Ground-state bootstrap of two coupled Kerr oscillators with three-photon driving

Bosonic modes a and b have, with no cut-off on the number of quanta,
  H = a†²a² + 2a†a − 0.25(a†³ + a³) + b†²b² + 2b†b − (a†²b + b†a²).
Bound its lowest eigenvalue E₀ on both sides.

Bounds, including derived ones, are rounded outwards (lower ones down, upper ones up). Widths and growth factors come from the printed numbers, and keep two significant digits.

H conserves a†a − b†b modulo 3. Means are taken in a ground state, averaged over all phase rotations that fix H and complex conjugation, so they are real. The equations of motion are
  [a, H] = 2a†a² − 0.75a†² − 2a†b + 2a
  [b, H] = 2b†b² − a² + 2b
Stationarity, ⟨[O, H]⟩ = 0, gives
  O = ab: 2⟨a†a²b⟩ + 2⟨b†ab²⟩ − ⟨a³⟩ − 0.75⟨b†a²⟩ − 2⟨b†²a⟩ + 4⟨ab⟩ = 0
  O = a³: 6⟨a†a⁴⟩ − 2.25⟨a†²a²⟩ − 6⟨a†a²b⟩ + 12⟨a³⟩ − 4.5⟨a†a⟩ − 6⟨ab⟩ − 1.5 = 0
  O = b†a²: 4⟨a†b†a³⟩ − 2⟨b†²a²b⟩ + ⟨a†²a²⟩ − 1.5⟨a†a²b⟩ − 4⟨a†b†ab⟩ + 4⟨b†a²⟩ − 1.5⟨ab⟩ − 2⟨b†b⟩ = 0
No operator lowers the ground energy, so ⟨O†[H, O]⟩ ≥ 0:
  O = a: −2⟨a†²a²⟩ + 0.75⟨a³⟩ + 2⟨b†a²⟩ − 2⟨a†a⟩ ≥ 0
  O = a†: 2⟨a†²a²⟩ − 0.75⟨a³⟩ − 2⟨b†a²⟩ + 6⟨a†a⟩ + 2 ≥ 0
  O = b: −2⟨b†²b²⟩ + ⟨b†a²⟩ − 2⟨b†b⟩ ≥ 0
  O = b†: 2⟨b†²b²⟩ − ⟨b†a²⟩ + 6⟨b†b⟩ + 2 ≥ 0
  O = a†a: 2.25⟨a³⟩ + 4⟨b†a²⟩ ≥ 0
  O = a†b: 2⟨a†²b†a²b⟩ − 2⟨a†b†²ab²⟩ + ⟨a†b†a³⟩ − 0.75⟨b†a³b⟩ − 2⟨b†²a²b⟩ + 4⟨a†b†ab⟩ − 2⟨b†²b²⟩ + ⟨b†a²⟩ ≥ 0

For a short certificate, H equals −0.03696 + (b†²)(b²) + Σ v†Gv, where the positive pivots of G's Gaussian elimination show that it is a sum of squares:
  v = (a², b, a†), G = [0.9897, −1.00534, −0.109; −1.00534, 1.99714, 0.0737; −0.109, 0.0737, 0.0135], pivots ≈ 0.99, 0.98, 9.1×10⁻⁵
    v†Gv = 0.9897a†²a² − 0.109(a†³ + a³) − 1.00534(a†²b + b†a²) + 0.0135a†a + 0.0737(a†b† + ab) + 1.99714b†b + 0.0135
  v = (a†², a, b†), G = [0.0103, −0.141, 0.00534; −0.141, 1.9453, −0.0737; 0.00534, −0.0737, 0.00286], pivots ≈ 0.010, 0.015, 6.8×10⁻⁵
    v†Gv = 0.0103a†²a² − 0.141(a†³ + a³) + 0.00534(a†²b + b†a²) + 1.9865a†a − 0.0737(a†b† + ab) + 0.00286b†b + 0.02346
So E₀ ≥ −0.03696.

By themselves, squares O†O with O above degree 2 add nothing, since their leading terms can't cancel. They count in the rows that impose both ⟨O†O⟩ ≥ 0 and ⟨O†[H, O]⟩ ≥ 0. The table has the least and greatest ⟨H⟩ that the constraints allow, for all O up to a degree, from exactly checked semidefinite duals. The width between them is relative to 0.0364, the best upper bound's gain over the best coherent state, whose energy is about 0.

constraints | free moments | lower | upper | width | seconds
squares only | 13 | −0.03662 | none | — | 0.04
both, degree 2 | 22 | −0.03662 | −0.0220 | 0.40 | 0.09
both, degree 3 | 52 | −0.03639391 | −0.036378 | 4.4×10⁻⁴ | 0.3
both, degree 4 | 95 | −0.0363932712 | −0.0363932711 | 2.7×10⁻⁹ | 2

A trial state with 30 oscillator states a mode gives E₀ ≤ −0.0363932711. With constraints left out at degree 3, each bound's distance from the opposite end of the best interval, [−0.0363932712, −0.0363932711], grows by the factor in brackets:

restriction | lower | upper
O above degree 2 only annihilates | −0.03655 (×250) | −0.03573 (×43)
O above degree 2 has at most one creation operator | −0.036417 (×37) | −0.03619 (×13)
no O above degree 2 mixes modes | −0.03652 (×200) | −0.0340 (×160)
⟨O†[H, O]⟩ ≥ 0 only to degree 2, stationarity kept | −0.036416 (×36) | −0.03620 (×13)
⟨O†O⟩ only to degree 2 | −0.03662 (×350) | −0.0339 (×160)

With ⟨H⟩ at most the trial state's energy, the constraints bound other means, beside uncertified values.

mean of | certified at degree 3 | an optimum with squares only
a†a | [0.01208, 0.01209] | 0.012
b†b | [0.001389, 0.001391] | 0.0014
a†²a² | [0.02182, 0.02183] | 0.022
a†b† + ab | [0.07498, 0.07500] | 0.076
a†b†ab | [0.001432, 0.001434] | 0.0019

The vacuum gives E₀ ≤ 0. On the Fock states |0, 0⟩, |1, 1⟩, |3, 0⟩,
  H = [0, 0, −0.25√6; 0, 4, −√6; −0.25√6, −√6, 12],
and the vector (1, 0.04, 0.06) gives E₀ ≤ −0.03545. The covariance of a†a and b†b is positive, in [0.001415, 0.001418].